A perturbation series with a proved remainder for a cosine potential between two walls

A particle on 0 < θ < π, with ψ = 0 at both ends, has H = −d²/dθ² + V with V = gP and P = cos 2θ (ħ²/2m = 1). E₀ is its lowest energy. Enclose E₀ for every g ≥ 0.

Bounds are rounded outwards (lower ones down, upper ones up). Percentage gaps come from the rounded numbers as printed.

Writing ψ = f(θ) sin θ turns H into −∇² + V on f, where ∇²f = f″ + 2f′ cot θ, with weight sin²θ, and V gains the constant 1. Put c = cos θ ∈ [−1, 1].

For W = w(c) sin θ, E₀ lies between the extremes of the local energy of exp(−∫W), U = V + div W − W², where div W = 3cw − (1 − c²)dw/dc. Expand W = gW₁ + g²W₂, and make U constant order by order. At order k, div Wₖ must be a source's mean minus that source, where ⟨cⁿ⁺²⟩/⟨cⁿ⟩ = (n + 1)/(n + 4) and odd moments vanish.

Order 1. The source is P = 2c² − 1, with mean 1/2 − 1 = −1/2. So div W₁ = 1/2 − 2c² and W₁ = −(c/2) sin θ.

Order 2. The source is −W₁² = c⁴/4 − c²/4, with mean 1/32 − 1/16 = −1/32. So div W₂ = −c⁴/4 + c²/4 − 1/32 and W₂ = (c/32 − c³/24) sin θ.

What remains is U = 1 − g/2 − g²/32 + g³A − g⁴W₂², with A = −2W₁W₂ = c⁶/24 − 7c⁴/96 + c²/32. Now
  96A + 1/16 = 4c⁶ − 7c⁴ + 3c² + 1/16 = 4c²(c² − 7/8)² + (1/16)(1 − c²) ≥ 0
  2/5 − 96A = −4c⁶ + 7c⁴ − 3c² + 2/5 = 4(c² − 1/4)²(1 − c²) + (c² − 3/8)² + 3/320 ≥ 0
and as |cⁿ sin θ| ≤ √(nⁿ/(n + 1)ⁿ⁺¹), |W₂| ≤ (1/96)(3√3/4 + 3/2) ≤ √(1/1175). So
  1 − g/2 − g²/32 − g³/1536 − g⁴/1175 ≤ E₀ ≤ 1 − g/2 − g²/32 + g³/240

At three couplings, the last bounds on E₀ and their gap as a share of the second-order term are
g | lower | upper | numerical (uncertified) | size of that term | gap
1/2 | 0.74205 | 0.74271 | 0.74243 | 0.00781 | 8.5%
2 | −0.144 | −0.091 | −0.110 | 0.125 | 42%
8 | −8.9 | −2.8 | −4.3 | 2.00 | 305%